H in a magnetic field of 2 and in a tube of radius 2, m = −1: a moment bootstrap for the energy, and which identities to add

An electron moves at distance r from a charge 1 fixed at the origin, and at distance ρ from the z axis. A magnetic field of strength 2 is parallel to z. In the symmetric gauge, and with spin left out, it adds 2²/8 times the squared distance from the axis, and 2/2 times the angular momentum about it. A hard wall confines it to ρ ≤ 2. E is the lowest level with angular momentum −1 about the z axis. In atomic units
  H = −∇²/2 + V, with V = −1/r − 1 + ρ²/2.
A large variational calculation gives E ≈ 0.76597 (computed). The task is to prove a lower bound without a basis set.

The configurations are 0 ≤ ρ ≤ r with ρ ≤ 2. The lowest state is unique and has no nodes beyond those that its symmetry forces, so it is χ times a function of r and ρ, where χ = x − iy. As ∇²χ = 0, ∇²(χf) = χΔf, where Δf = ∇²f + 2∇χ·∇f/χ. Then
  |∇r|² = 1, |∇ρ|² = 1, ∇r·∇ρ = ρ/r, Δr = 4/r, Δρ = 3/ρ.

Let ψ be the lowest state, ⟨X⟩ the mean of X with weight |ψ|², and g = ∇ ln(ψ/χ). For any function f, ⟨f(H − E)⟩ = 0, which after integrating by parts reads
  ⟨f|g|²/2 + f(V − E) − Δf/4⟩ = 0.
For any vector field Y, integrating by parts gives
  ⟨Y·g + div Y/2⟩ = 0,
where div includes the weight |χ|², so that div(h∇v) = ∇h·∇v + hΔv. Here Y and ∇f must stay bounded near the charges, have no jumps, and grow at most like a power, so that no boundary term is left. The bootstrap keeps a few of these identities, forgets that they come from a wave function, and allows any probability distribution of the configuration and of g that satisfies them. The bound is the lowest energy of any allowed distribution. An identity that this distribution already satisfies can't improve it alone. One that it violates may not either, if other distributions tie with it. To prove a bound, add the identities with multipliers, so that f and Y become sums. Completing the square in g gives
  ⟨f(V − E) − Δf/4 + div Y/2 − |Y|²/(2f)⟩ ≤ 0, provided that f ≥ 0.
So if the function in these brackets is nowhere negative with E₀ in place of E, then (E − E₀)⟨f⟩ ≥ 0, and E ≥ E₀. “Proved” means that this was verified rigorously for all configurations by Bernstein subdivision. Proved bounds are rounded down, and the gaps and their percentages come from the bounds and E as printed. Limits are for ε → 0⁺, and a vanishing probability can still add to a mean that is large there. The distributions are rounded, so they meet even the kept identities only to within about 3% of their terms.

Each round scans a list of 16 simple identities for single additions, taking each f with its matching Y. It also looks for groups, by adding all the identities up to some degree and, if they gain, dropping the least useful in turn. It sets aside additions that gain too little, are numerically doubtful, or would bring more than 6 new identities or 17 in all. Of the rest it keeps the one with the largest estimate of ln(old gap/new gap)/(n + 1), even if another has a better bound. Here n is the number of identities added, and the gap is to the computed E. Any other additions shown are picked afterwards, and only if their bounds are worse and don't nearly tie. The tests on the distributions also come afterwards, and play no part in the choice.

Start with (1) and (2):
  (1) f = 1: ⟨|g|²⟩/2 − ⟨1/r⟩ − 1 + ⟨ρ²⟩/2 − E = 0.
  (2) Y = ∇r: ⟨∇r·g⟩ + 2⟨1/r⟩ = 0.
With f = 1 and Y = 0.5∇r, E ≥ −1.13 is proved, which leaves a gap of 1.9 to the computed E.
The allowed distribution with the lowest energy is about this one (computed), which no wave function has:
  probability 0.75 at r = 1/ε, ρ = 0 (far away, along the axis), with g = −0.5∇r
  probability 0.25 at r = 1, ρ = 0 (along the axis), with g = −0.5∇r

Round 1. Some of the candidate identities, tested on this distribution with E = −1.13:
  (3) Y = ρ²∇r: ⟨ρ²∇r·g⟩ + 3⟨ρ²/r⟩ = 0.
    Here the left side is 0 + 0 ≈ 0.00.
  (4) f = ρ²: ⟨ρ²|g|²⟩/2 − 2 − ⟨ρ²/r⟩ − ⟨ρ²⟩ + ⟨ρ⁴⟩/2 − E⟨ρ²⟩ = 0.
    Here the left side is 0 − 2.00 + 0 + 0 + 0 + 0 ≈ −2.00.
  (5) Y = ρ∇ρ: ⟨ρ∇ρ·g⟩ + 2 = 0.
    Here the left side is 0 + 2.00 ≈ 2.00.
Adding identities to those kept so far would give (computed):
  (3): no gain (meaning under about 1% of what is left to gain)
  (3) and (4): E ≥ −0.63
  (5): E ≥ 0.26
Keep (5). With f = 1 and Y = 0.5∇r + 0.8ρ∇ρ, E ≥ 0.25 is proved, which leaves a gap of 0.52.
The allowed distribution with the lowest energy is about this one (computed), which no wave function has:
  probability 1 at r = 1.285, ρ = 1.285 (perpendicular to the axis), with g = −0.5∇r − 1.03∇ρ

Round 2. Some of the candidate identities, tested on this distribution with E = 0.25:
  (6) f = r²: ⟨r²|g|²⟩/2 − 5/2 − ⟨r⟩ − ⟨r²⟩ + ⟨r²ρ²⟩/2 − E⟨r²⟩ = 0.
    Here the left side is 1.93 − 2.50 − 1.29 − 1.65 + 1.36 − 0.41 ≈ −2.56.
  (7) Y = r²∇r: ⟨r²∇r·g⟩ + 3⟨r⟩ = 0.
    Here the left side is −2.53 + 3.86 ≈ 1.33.
  (8) f = r: ⟨r|g|²⟩/2 − ⟨1/r⟩ − 1 − ⟨r⟩ + ⟨rρ²⟩/2 − E⟨r⟩ = 0.
    Here the left side is 1.50 − 0.78 − 1.00 − 1.29 + 1.06 − 0.32 ≈ −0.83.
  (9) Y = r∇r: ⟨r∇r·g⟩ + 5/2 = 0.
    Here the left side is −1.97 + 2.50 ≈ 0.53.
  (3) as above.
    Here the left side is −2.53 + 3.86 ≈ 1.33.
Adding identities to those kept so far would give (computed):
  (6) and (7): no gain
  (8) and (9): no gain
  (3): E ≥ 0.34
Keep (3). With f = 1 and Y = (0.51 + 0.07ρ²)∇r + 0.74ρ∇ρ, E ≥ 0.33 is proved, which leaves a gap of 0.44.
One more round was tried, but did not end in a better proved bound.

With 4 identities, the gap is 23% of the first one.